Ternary alloy on the ABC-stacked triangular lattice: how to share the energy among clusters

The infinite ABC-stacked triangular lattice consists of the integer points (x, y, z) with x − y ≡ z mod 3, with metric R² = x² + xy + y² + 4z². Each site holds an atom X, Y or Z. An X or Y has the energy −μ, and a pair of them has V, labelled by its symmetry class and species. Z has no energy.

class | R² | example | pairs per site
1 | 3 | (0,0,0) to (1,1,0) | 3
2 | 5 | (0,0,0) to (1,0,1) | 3

Bound the ground-state energy per site, E₀, for (V₁_XX, V₁_YY, V₁_XY, V₂_XX, V₂_YY, V₂_XY, μ_X, μ_Y) = (6, 3, 3, 4, 6, 3, 21, 15), (6, 5, 5, −1, 3, −2, 6, 18) and (5, 5, 1, −4, 3, −1, 4, 15).

With θ and P the fractions of sites and of ordered pairs that hold those species, the energy per site is E = 3V₁_XX P₁_XX + 3V₁_YY P₁_YY + 6V₁_XY P₁_XY + 3V₂_XX P₂_XX + 3V₂_YY P₂_YY + 6V₂_XY P₂_XY − μ_X θ_X − μ_Y θ_Y. If a cluster's energy ε averages to E over its symmetry images, then E₀ ≥ min ε. Equal shares divide each coefficient by the number of such terms in the cluster. Optimized shares, from a linear program, move weight between terms that are congruent under the lattice's symmetries. Consistent marginals also allow differences of congruent products that are not in H, which average to zero too. Every bound is checked exactly on all states. The clusters need not be nested, and a site's letter also stands for its value.

sites | cluster | terms in θ_X, θ_Y, P₁_XX, P₁_YY, P₁_XY, P₂_XX, P₂_YY, P₂_XY | states up to symmetry
4 | a (2,−1,0), b (0,0,0), c (1,1,0), d (1,0,1) | 4, 4, 3, 3, 6, 3, 3, 6 | 30
6 | a (0,0,0), b (1,1,0), c (−1,2,0), d (1,0,1), e (−1,1,1), f (0,2,1) | 6, 6, 6, 6, 12, 6, 6, 12 | 92
7 | a (2,−1,0), b (0,0,0), c (1,1,0), d (1,0,1), e (1,−1,2), f (2,0,2), g (0,1,2) | 7, 7, 6, 6, 12, 6, 6, 12 | 276
8 | a (0,1,−1), b (0,0,0), c (1,1,0), d (−1,2,0), e (1,0,1), f (−1,1,1), g (0,2,1), k (0,1,2) | 8, 8, 6, 6, 12, 12, 12, 24 | 771

The 4-site cluster can be checked by hand. The table below lists its states up to symmetry, with their sums of the terms in θ_X, θ_Y, P₁_XX, P₁_YY, P₁_XY, P₂_XX, P₂_YY, P₂_XY, and their energies.
For (6, 3, 3, 4, 6, 3, 21, 15), equal shares for (θ_X, θ_Y, P₁_XX, P₁_YY, P₁_XY, P₂_XX, P₂_YY, P₂_XY) are (−21/4, −15/4, 6, 3, 3, 4, 6, 3), which gives ε₁ ≥ −13/2. Adding (3/4)dˣ − (1/4)(aˣ + bˣ + cˣ) − (3/4)dʸ + (1/4)(aʸ + bʸ + cʸ) + (aˣdʸ + bˣdʸ + cˣdʸ) − (aʸdˣ + bʸdˣ + cʸdˣ) (aˣ is 1 if a holds X, and otherwise 0), which averages to 0, gives ε₁′ ≥ −6.
For (6, 5, 5, −1, 3, −2, 6, 18), equal shares are (−3/2, −9/2, 6, 5, 5, −1, 3, −2), which gives ε₂ ≥ −19/2. Adding (21/2)dˣ − (7/2)(aˣ + bˣ + cˣ) + 3dʸ − (aʸ + bʸ + cʸ) + (5/2)(aˣdʸ + bˣdʸ + cˣdʸ) − (5/2)(aʸdˣ + bʸdˣ + cʸdˣ), which averages to 0, gives ε₂′ ≥ −6.
For (5, 5, 1, −4, 3, −1, 4, 15), equal shares are (−1, −15/4, 5, 5, 1, −4, 3, −1), which gives ε₃ ≥ −39/4. Adding 3dˣ − (aˣ + bˣ + cˣ) + (19/4)dʸ − (19/12)(aʸ + bʸ + cʸ) − 3(aˣdʸ + bˣdʸ + cˣdʸ) + 3(aʸdˣ + bʸdˣ + cʸdˣ), which averages to 0, gives ε₃′ ≥ −19/3.

abcd | sums of its terms | 4ε₁ | 2ε₁′ | 2ε₂ | 2ε₂′ | 4ε₃ | 3ε₃′
ZZZZ | 0, 0, 0, 0, 0, 0, 0, 0 | 0 | 0 | 0 | 0 | 0 | 0
ZZZX | 1, 0, 0, 0, 0, 0, 0, 0 | −21 | −9 | −3 | 18 | −4 | 6
ZZZY | 0, 1, 0, 0, 0, 0, 0, 0 | −15 | −9 | −9 | −3 | −15 | 3
ZZXZ | 1, 0, 0, 0, 0, 0, 0, 0 | −21 | −11 | −3 | −10 | −4 | −6
ZZXX | 2, 0, 0, 0, 0, 1, 0, 0 | −26 | −12 | −8 | 6 | −24 | −12
ZZXY | 1, 1, 0, 0, 0, 0, 0, 1 | −24 | −12 | −16 | −12 | −23 | −15
ZZYZ | 0, 1, 0, 0, 0, 0, 0, 0 | −15 | −7 | −9 | −11 | −15 | −16
ZZYX | 1, 1, 0, 0, 0, 0, 0, 1 | −24 | −12 | −16 | −2 | −23 | −4
ZZYY | 0, 2, 0, 0, 0, 0, 1, 0 | −6 | −4 | −12 | −8 | −18 | −4
ZXXZ | 2, 0, 1, 0, 0, 0, 0, 0 | −18 | −10 | 6 | −8 | 12 | 3
ZXXX | 3, 0, 1, 0, 0, 2, 0, 0 | −7 | −3 | −1 | 6 | −24 | −15
ZXXY | 2, 1, 1, 0, 0, 0, 0, 2 | −9 | −3 | −11 | −9 | −11 | −18
ZXYZ | 1, 1, 0, 0, 1, 0, 0, 0 | −24 | −12 | −2 | −11 | −15 | −19
ZXYX | 2, 1, 0, 0, 1, 1, 0, 1 | −17 | −9 | −11 | −4 | −39 | −19
ZXYY | 1, 2, 0, 0, 1, 0, 1, 1 | −3 | −1 | −9 | −7 | −22 | −19
ZYYZ | 0, 2, 0, 1, 0, 0, 0, 0 | −18 | −8 | −8 | −12 | −10 | −17
ZYYX | 1, 2, 0, 1, 0, 0, 0, 2 | −15 | −9 | −19 | −12 | −22 | 1
ZYYY | 0, 3, 0, 1, 0, 0, 2, 0 | 15 | 7 | −5 | −3 | −1 | 4
XXXZ | 3, 0, 3, 0, 0, 0, 0, 0 | 9 | 3 | 27 | 6 | 48 | 27
XXXX | 4, 0, 3, 0, 0, 3, 0, 0 | 36 | 18 | 18 | 18 | −4 | −3
XXXY | 3, 1, 3, 0, 0, 0, 0, 3 | 30 | 18 | 6 | 6 | 21 | −6
XXYZ | 2, 1, 1, 0, 2, 0, 0, 0 | −9 | −5 | 17 | 1 | 5 | −7
XXYX | 3, 1, 1, 0, 2, 2, 0, 1 | 14 | 6 | 6 | 6 | −35 | −19
XXYY | 2, 2, 1, 0, 2, 0, 1, 2 | 24 | 14 | 6 | 6 | −6 | −19
XYYZ | 1, 2, 0, 1, 2, 0, 0, 0 | −15 | −7 | 9 | −2 | −6 | −17
XYYX | 2, 2, 0, 1, 2, 1, 0, 2 | 4 | 0 | −4 | −4 | −34 | −11
XYYY | 1, 3, 0, 1, 2, 0, 2, 1 | 30 | 16 | 8 | 8 | −1 | −8
YYYZ | 0, 3, 0, 3, 0, 0, 0, 0 | −9 | −3 | 3 | −3 | 15 | −3
YYYX | 1, 3, 0, 3, 0, 0, 0, 3 | 6 | 0 | −12 | −12 | −1 | 21
YYYY | 0, 4, 0, 3, 0, 0, 3, 0 | 48 | 24 | 12 | 12 | 36 | 27

For (6, 3, 3, 4, 6, 3, 21, 15), take species Y at (0,0,0); species X at (1,1,0); otherwise species Z, with periods (2,0,−1), (2,−2,1), (0,2,1) (4-site cell). Its moments (θ_X, θ_Y, P₁_XX, P₁_YY, P₁_XY, P₂_XX, P₂_YY, P₂_XY) are (1/4, 1/4, 0, 0, 1/12, 0, 0, 1/12), so E₀ ≤ −6. The table gives a lowest state of each cluster under equal shares, and its lower bounds. Gaps, in brackets, are relative to the ordering energy (a uniformly random configuration’s energy minus this one’s), −5/3 + 6 = 13/3. Consistent marginals gain nothing over optimized shares on these clusters. An entry “same” repeats the bound to its left.

sites | lowest state | equal | optimized
4 | ZZXX | −13/2 (12%) | −6
6 | ZZXXZZ | −7 (23%) | same
7 | ZXYZZXY | −51/7 (30%) | −6
8 | XZZXXZZX | −17/2 (58%) | −6

So E₀ = −6. On 4 sites equal shares pick ZZXX, which, averaged over the cluster's symmetries, gives ⟨aˣ⟩ = 1/3 but ⟨dˣ⟩ = 1, although these are congruent.

For (6, 5, 5, −1, 3, −2, 6, 18), take species X where y + 4z ≡ 0 mod 8; species Y for 3, 4, 5; otherwise species Z (8-site cell). Its moments are (1/8, 3/8, 0, 5/24, 0, 0, 0, 1/8), so E₀ ≤ −47/8. Gaps, in brackets, are relative to the ordering energy, −5/3 + 47/8 = 101/24. Consistent marginals gain nothing over optimized shares on these clusters.

sites | lowest state | equal | optimized
4 | ZYYX | −19/2 (86%) | −6 (3.0%)
6 | ZZXZYY | −13/2 (15%) | same
7 | ZYYXZYY | −71/7 (101%) | −6 (3.0%)
8 | XZYYZZXY | −33/4 (56%) | −47/8

So E₀ = −47/8.

For (5, 5, 1, −4, 3, −1, 4, 15), take species Y where y ≡ 0 mod 3; species X for 2; otherwise species Z (3-site cell). Its moments are (1/3, 1/3, 0, 0, 1/6, 1/9, 1/9, 1/9), so E₀ ≤ −19/3. Gaps, in brackets, are relative to the ordering energy, −10/3 + 19/3 = 3. Consistent marginals gain nothing over optimized shares on these clusters.

sites | lowest state | equal | optimized
4 | ZXYX | −39/4 (114%) | −19/3
6 | ZXYYZX | −25/3 (67%) | same
7 | ZXYXZXY | −10 (122%) | −19/3
8 | XZXYYZXX | −35/4 (81%) | −19/3

So E₀ = −19/3. On 4 sites equal shares pick ZXYX, which gives ⟨aʸdˣ⟩ = 1/3 but ⟨aˣdʸ⟩ = 0.

The linear programs for the two largest clusters took 0.08 s on 7 sites and 0.2 s on 8 sites.